Casimir bounds for Fe₈Mn₄ as a polyhedron of 4 triangles, 4 quadrilaterals and 2 hexagons

Sites 1, 4…9, 12 are Fe³⁺ (s = 5/2); sites 2, 3, 10, 11 are Mn³⁺ (s = 2). H = Σ J Sᵢ·Sⱼ over 20 bonds (model values, cm⁻¹):
J = 40 on 1–12, 4–5, 4–6, 4–9, 5–6, 5–8, 6–7, 7–8, 7–9, 8–9
J = 30 on 1–2, 1–3, 2–6, 3–4, 7–11, 9–10, 10–12, 11–12
J = −8 on 2–3, 10–11
Bound E₀, the lowest of its 1.0×10⁹ energies, by splitting H into solvable pieces.

Bounds, including those in the coupled state's steps, are rounded outwards (lower ones down, upper ones up). Gaps, the slack and its shares come from the printed numbers.

If H is a sum of pieces, E₀ is at least the sum of their lowest eigenvalues. S(A) sums the spins on the sites A, so S(A)² = Σ s(s+1) + 2Σ Sᵢ·Sⱼ. Two such spins of sizes a and b, coupled to c (written a ⊗ b → c), have S(A)·S(B) = [c(c+1) − a(a+1) − b(b+1)]/2. Images are under the 4 symmetries generated by (2 3)(4 6)(7 9)(10 11) and (1 12)(2 10)(3 11)(4 7)(5 8)(6 9).

Minimizing each bond, E₀ ≥ −8×30×2×(5/2 + 1) − 10×40×(5/2)×(5/2 + 1) − 2×8×2×2 = −5244. That would need S₄·S(3,5,6,9) = −7 − 3×8.75 = −33.25, below its minimum −26.25.

A star is a site with some of its neighbours. A linear program shares the couplings among stars:
  20 S₄·S(3,5,6,9) ≥ −20×(5/2)×(19/2 + 1) = −525; likewise S₆·S(2,4,5,7), S₇·S(6,8,9,11) and S₉·S(4,7,8,10)
  20 S₁·S(2,3,12) ≥ −20×(5/2)×(13/2 + 1) = −375; likewise S₁₂·S(1,10,11)
  20 S₅·S(4,6,8) ≥ −20×(5/2)×(15/2 + 1) = −425; likewise S₈·S(5,7,9)
  10 S₂·S(1,6) ≥ −10×2×(5 + 1) = −120; likewise S₃·S(1,4), S₁₀·S(9,12) and S₁₁·S(7,12)
  −8 S₂·S₃ ≥ −8×2×2 = −32; likewise S₁₀·S₁₁
Pairs in several pieces get their full J: 20 + 10 = 30 on 1–2, 2–6; 2×20 = 40 on 1–12, 4–5, 4–6, 4–9, 5–8 (and pairs equivalent by symmetry). So E₀ ≥ −4×525 − 2×375 − 2×425 − 4×120 − 2×32 = −4244. No weights do better: ⟨Sᵢ·Sⱼ⟩ = −6.25 on 1–2, 1–3, 1–12, 4–5, 4–9, 5–6, 6–7, 7–8, 8–9, 10–12, 11–12; 4 on 2–3, 10–11; −5.75 on 2–6, 3–4, 7–11, 9–10; −8 on 4–6, 7–9; −8.75 on 5–8 obeys all such inequalities at this energy. But it makes S(4,5,6)² = 26.25 + 2×(−2×6.25 − 8) = −14.75, below its minimum 0.75.

Adding triangles:
  20 S₁·S(2,3,12) ≥ −20×(5/2)×(13/2 + 1) = −375; likewise S₁₂·S(1,10,11)
  10 S₂·S(1,6) ≥ −10×2×(5 + 1) = −120; likewise S₃·S(1,4), S₁₀·S(9,12) and S₁₁·S(7,12)
  20 S₄·S(3,9) ≥ −20×(5/2)×(9/2 + 1) = −275; likewise S₆·S(2,7), S₇·S(6,11) and S₉·S(4,10)
  20 S(4,5,6)² ≥ 20×(1/2)×(3/2) = 15; likewise S(7,8,9)²
  −8 S₂·S₃ ≥ −8×2×2 = −32; likewise S₁₀·S₁₁
  40 S₅·S₈ ≥ −40×(5/2)×(5/2 + 1) = −350
Pairs in several pieces get their full J: 20 + 10 = 30 on 1–2, 2–6; 2×20 = 40 on 1–12, 4–9 (and pairs equivalent by symmetry). Subtract the squares' s(s+1) terms, 120×8.75 = 1050. So E₀ ≥ −2×375 − 4×120 − 4×275 + 2×15 − 2×32 − 350 − 1050 = −3764. Bicliques such as S(2,4)·S(3,6) gain nothing.

S(A)², S(B)² and S(A)·S(B) commute, so mixed pieces are solvable too, bonded or not:
  −8 S(4,5,6)·S(7,8,9) + 3.6 S(4,5,6)² + 3.6 S(7,8,9)² is least at 1/2 ⊗ 1/2 → 1: −8×0.25 + 3.6×0.75 + 3.6×0.75 = 3.4
  12 S₄·S(3,5,6,9) + 2 S(3,5,6,9)² is least at 5/2 ⊗ 15/2 → 5: 12×(−21.25) + 2×63.75 = −127.5 [4 images]
  2.6 S(4,6)·S(2,3,5) + 2.4 S(4,6)² − 0.4 S(2,3,5)² is least at 4 ⊗ 13/2 → 5/2: 2.6×(−30) + 2.4×20 − 0.4×48.75 = −49.5 [2 images]
  20 S₁·S(2,3,12) ≥ −20×(5/2)×(13/2 + 1) = −375; likewise S₁₂·S(1,10,11)
  −6.6 S₂·S(3,4,5) + 1.7 S(3,4,5)² is least at 2 ⊗ 3 → 5: −6.6×6 + 1.7×12 = −19.2 [4 images]
  10.8 S₅·S(4,6,8) + 2 S(4,6,8)² is least at 5/2 ⊗ 13/2 → 4: 10.8×(−18.75) + 2×48.75 = −105 [2 images]
  10 S₁·S(2,3) + 3 S(2,3)² is least at 5/2 ⊗ 4 → 3/2: 10×(−12.5) + 3×20 = −65 [2 images]
  12 S₄·S(3,9) − 2 S(3,9)² is least at 5/2 ⊗ 9/2 → 2: 12×(−13.75) − 2×24.75 = −214.5 [4 images]
  26.4 S₅·S₈ ≥ −26.4×(5/2)×(5/2 + 1) = −231
Pairs in several pieces get their full J: 20 + 10 = 30 on 1–2; 2×20 = 40 on 1–12; 6 − 0.8 − 2×6.6 = −8 on 2–3; 4 + 2.6 − 6.6 = 0 on 2–4; 4 + 3.4 − 0.8 − 6.6 = 0 on 2–5; 2×12 + 3.4 + 2.6 = 30 on 2–6; 4 − 4 = 0 on 2–7; 12 + 10.8 + 7.2 + 4 + 3.4 + 2.6 = 40 on 4–5; 2×12 + 7.2 + 4.8 + 4 = 40 on 4–6; 2×4 − 8 = 0 on 4–7, 4–8; 4×12 − 8 = 40 on 4–9; 26.4 + 2×10.8 − 8 = 40 on 5–8 (and pairs equivalent by symmetry). Subtract the squares' s(s+1) terms, 72×8.75 + 17.2×6 = 733.2. So E₀ ≥ 3.4 − 4×127.5 − 2×49.5 − 2×375 − 4×19.2 − 2×105 − 2×65 − 4×214.5 − 231 − 733.2 = −3594.6.

Any state's mean energy bounds E₀ from above. A collinear state with 2, 3, 5, 7, 9, 12 down frustrates 4–6, 7–9 and gives −8×250 − 8×150 − 2×32 + 2×250 = −2764. In a coupled state Sᵢ acts as gᵢS(A) (projection theorem), with g = 1 at first. Joining A to B adds the energy K times the product S(A)·S(B), where K = Σ J gᵢgⱼ over the bonds between them:
  Align S(2,3,12) to 13/2: g = 4/13 for s = 2 and 5/13 for s = 5/2, inner bonds −8×4 = −32.
  Align S(6,8,11) to 7: g = 2/7 for s = 2 and 5/14 for s = 5/2.
  S₁ with S(2,3,12), 5/2 ⊗ 13/2 → 4: product (20 − 8.75 − 48.75)/2 = −18.75, K = 2×30×(4/13) + 40×(5/13) = 440/13, energy −8250/13; g scales by (8.75 − 18.75)/20 = −1/2 and 3/2.
  S(6,8,11) with S₇, 7 ⊗ 5/2 → 9/2: product (24.75 − 56 − 8.75)/2 = −20, K = 2×40×(5/14) + 30×(2/7) = 260/7, energy −5200/7; g scales by (56 − 20)/24.75 = 16/11 and −5/11.
  S(1,2,3,12) with S₉, 4 ⊗ 5/2 → 13/2: product (48.75 − 20 − 8.75)/2 = 10, K = 0, energy 0; g scales by (20 + 10)/48.75 = 8/13 and 5/13.
  S(1,2,3,9,12) with S₁₀, 13/2 ⊗ 2 → 9/2: product (24.75 − 48.75 − 6)/2 = −15, K = 30×(5/13) + 30×(60/169) = 3750/169, energy < −332.8; g scales by (48.75 − 15)/24.75 = 15/11 and −4/11.
  S(1,2,3,9,10,12) with S₅, 9/2 ⊗ 5/2 → 7: product (56 − 24.75 − 8.75)/2 = 11.25, K = 0, energy 0; g scales by (24.75 + 11.25)/56 = 9/14 and 5/14.
  S₄ with S(6,7,8,11), 5/2 ⊗ 9/2 → 7: product (56 − 8.75 − 24.75)/2 = 11.25, K = 40×(40/77) = 1600/77, energy 18000/77; g scales by (8.75 + 11.25)/56 = 5/14 and 9/14.
  S(1,2,3,5,9,10,12) with S(4,6,7,8,11), 7 ⊗ 7 → 0: product (0 − 56 − 56)/2 = −56, K > 28.179, energy < −1578.0.
So E₀ ≤ −32 − 8250/13 − 5200/7 − 332.8 + 18000/77 − 1578.0 < −3086.5, with S = 0.

method | certified E₀ | relative gap to −3280.6
20 bonds | ≥ −5244.0 | 60%
+ 76 stars | ≥ −4244.0 | 29%
+ 4 triangles | ≥ −3764.0 | 15%
+ 5 bicliques | ≥ −3764.0 | 15%
22 pieces as above | ≥ −3594.6 | 9.6%
best mixed pieces found on pairs, ≤ 6 connected sites, stars or bicliques (0.3 s) | ≥ −3512.3 | 7.1%
SDP, ⟨O†O⟩ ≥ 0 for O linear in the spins (22 moments, <0.1 s) | ≥ −4069.5 | 24%
SDP, O quadratic (621 moments, 0.7 s) | ≥ −3326.1 | 1.4%
collinear | ≤ −2764.0 | 16%
coupled | ≤ −3086.5 | 5.9%
matrix-product state (80 multiplets kept, S = 0, 2 s) | ≤ −3280.6 | 0

Uncertified ⟨Sᵢ·Sⱼ⟩, averaged over images, in the matrix-product state (coupled state in brackets): −5.43 (−5.38) on 1–2, −7.05 (−7.21) on 1–12, 3.11 (3.75) on 2–3, −5.11 (−5.28) on 2–6, −5.07 (−6.82) on 4–5, 0.06 (5.68) on 4–6, −7.34 (−6.94) on 4–9, −7.24 (−6.68) on 5–8. The last split's slack, −3280.6 + 3594.6 = 314, divides among its pieces by how far their means in that state (from unrounded correlations) exceed their minima:
piece | mean | minimum | share with images
−8 S(4,5,6)·S(7,8,9) + 3.6 S(4,5,6)² + 3.6 S(7,8,9)² | 78 | 3.4 | 24%
12 S₄·S(3,9) − 2 S(3,9)² | −196.2 | −214.5 | 23%
26.4 S₅·S₈ | −191 | −231 | 13%
20 S₁·S(2,3,12) | −358.4 | −375 | 11%
12 S₄·S(3,5,6,9) + 2 S(3,5,6,9)² | −121.7 | −127.5 | 7%
10 S₁·S(2,3) + 3 S(2,3)² | −54 | −65 | 7%
2.6 S(4,6)·S(2,3,5) + 2.4 S(4,6)² − 0.4 S(2,3,5)² | −39.6 | −49.5 | 6%
−6.6 S₂·S(3,4,5) + 1.7 S(3,4,5)² | −15.2 | −19.2 | 5%
10.8 S₅·S(4,6,8) + 2 S(4,6,8)² | −99.5 | −105 | 4%